Bosons with three-body repulsion on the kagome bilayer at filling 1/2

Each site of the infinite kagome bilayer (one layer directly above the other) holds any number of bosons, n = b†b. A site has 4 in-plane bonds and 1 interlayer bond.
H = −Σ_in-plane K_ij − ¼ Σ_interlayer K_ij + Σ u_i, with K_ij = b_i†b_j + h.c. and u = 2n(n − 1)(n − 2).
Bound e, the lowest energy per site at mean density ⟨n⟩ = 1/2.

Bounds and percentage ranges are rounded outwards (lower ends down, upper ends up). Gaps and other percentages come from the printed numbers.

Anderson's bound writes H as a sum of overlapping cluster Hamiltonians h, each at least its lowest level. A chemical potential handles the density: replacing u by v = u + 4.25n shifts e by 2.125. Each h conserves N = Σ n, so small N can be diagonalized (levels at or near the minimum are rounded down, to certified floors). For the tail of large N, h is bounded by a sum of one-site floors, since ±K_ij ≤ n_i + n_j.
An in-plane bond has h = −K₁₂ + (4/17)(v₁ + v₂). On |1, 1⟩, |2, 0⟩ (symmetrized) it is [2, −2; −2, 2]. For N = 0…2 the lowest levels are 0, −0.0001, −0.0001. For whole n the floor is (8/17)n³ − (24/17)n² + (16/17)n ≥ 0 on each end, so h ≥ 0 for all N.
An interlayer bond has 1/4 times the h of an in-plane bond.
So e ≥ −2.125 + 2 × (−0.0001) + 1/2 × (−0.0001) ≥ −2.126.

For the star of bonds around a site, let h be 0.54u + 2.03n at the centre, plus the mean of 0.44u + 1.92n − 2K over its 4 in-plane neighbours, plus 0.02u + 0.12n − 0.125K for its interlayer neighbour. For N = 0…6 the lowest levels are 0, −0.031, −0.0618, −0.0623, −0.028, 0.041, 0.153, and none is below 0.320 from there to N = 13. For whole n the floor is 1.08n³ − 3.24n² + 2.065n ≥ n − 2.19 on the centre, 0.22n³ − 0.66n² + 0.42n ≥ n − 2.04 on each of 4 tips and 0.04n³ − 0.12n² + 0.075n ≥ n − 3.06 on one tip, so h ≥ N − 13.41, which is at least 0.59 from N = 14 on. The stars add up to H with u replaced by u + 4.07n, so e ≥ −2.035 − 0.0623 ≥ −2.098.

Trial states bound e from above. The best Gutzwiller product of one-site states that was found has probabilities P(0), P(1), … ≈ 0.585, 0.333, 0.079, 0.003, <0.001, … with |⟨b⟩| = 0.70. From its unrounded amplitudes, on-site energy 0.041 and hopping −2.074 give e ≤ −2.033. Products of clusters of 2 sites, holding 1/4 of the in-plane bonds, give −2.035. Those of 3 sites, holding 1/2 of the in-plane bonds, give −2.038.

In the table, a cluster's bonds first have equal weights within a class, each with its share of its ends. Then each u, n and bond gets its own weight. The chemical potential is optimized for every entry. Sectors up to the listed N (lower for a row's smaller clusters) are certified one by one, on symmetric states, which hold the lowest level by Perron–Frobenius. A double star is a bond and every bond that touches it. A star's rim is the bonds among its tips. 'With all neighbours' adds every adjacent site, and all bonds among them. An asterisk means that the tail's floor is reached, so a higher N could do better. Gaps from the reweighted bounds to −2.038 are relative to T = 2.08, the size of the hopping energy in the cluster product.
clusters | sites | N ≤ | states in the largest sector | e ≥ (equal) | e ≥ (reweighted) | gap | seconds
bonds | 2, 2 | 24 | 13 | −2.126 | −2.126 | 4.2% | 0.1
triangles + interlayer bonds | 3, 2 | 6 | 7 | −2.126 | −2.126 | 4.2% | 0.07
4-rings | 4 | 9 | 55 | −2.126 | −2.126 | 4.2% | 0.08
stars | 6 | 12 | 603 | −2.098 | −2.098 | 2.9% | 0.5
stars with their rims | 6 | 12 | 1092 | −2.099 | −2.098 | 2.9% | 0.8
double stars | 9, 10 | 19 | 189980 | −2.126* | −2.126* | 4.2% | 120
bonds with all neighbours | 9, 10 | 15 | 89484 | −2.126* | −2.126* | 4.2% | 37

Once averaged over the lattice's symmetries, a state has the same ⟨n⟩, ⟨u⟩ and ⟨K⟩ throughout each class, and reweighting exploits that. The optimum of the equally weighted stars with their rims has these uncertified averages:
part | averages | its best share of the class's u or K
α: 1 site of degree 5 | ⟨n⟩ = 0.50, ⟨u⟩ = 0.015 | 0.49
β: 4 sites of degree 2 | ⟨n⟩ = 0.50, ⟨u⟩ = 0.012 | 0.48
γ: 1 site of degree 1 | ⟨n⟩ = 0.50, ⟨u⟩ = 0.011 | 0.03
4 in-plane bonds α–β | ⟨K⟩ = 0.99 | 0.91
1 interlayer bond α–γ | ⟨K⟩ = 0.98 | 1.00
2 in-plane bonds β–β | ⟨K⟩ = 1.00 | 0.09
After reweighting, ⟨u⟩ = 0.013 to 0.014 on sites, ⟨K⟩ = 0.99 on in-plane bonds and ⟨K⟩ = 0.99 on interlayer bonds. Leaving the weights of n, of u or of the bonds unoptimized gives −2.099, −2.098 or −2.099. With all weights free, also making equivalent sites agree on every P(n) up to n = 4 gives −2.097. Thus −2.097 ≤ e ≤ −2.038, and the Gutzwiller bound is too high by 0.24% to 3.1% of T.

With the hopping scaled by s, using reweighted stars with their rims:
s | e ≥ | Gutzwiller e ≤ | its largest |⟨b⟩|
1/4 | −0.521 | −0.495 | 0.69
1/2 | −1.044 | −1.002 | 0.69
3/4 | −1.570 | −1.515 | 0.70
5/4 | −2.626 (limited by the tail) | −2.552 | 0.70
3/2 | −3.155 | −3.074 | 0.70
2 | −4.213 | −4.121 | 0.70
As e is concave in s, the true hopping energy at s = 1 is at least (−4.213 + 2.038)/1 = −2.175 and at most (−2.038 + 0.521)/0.75 < −2.022.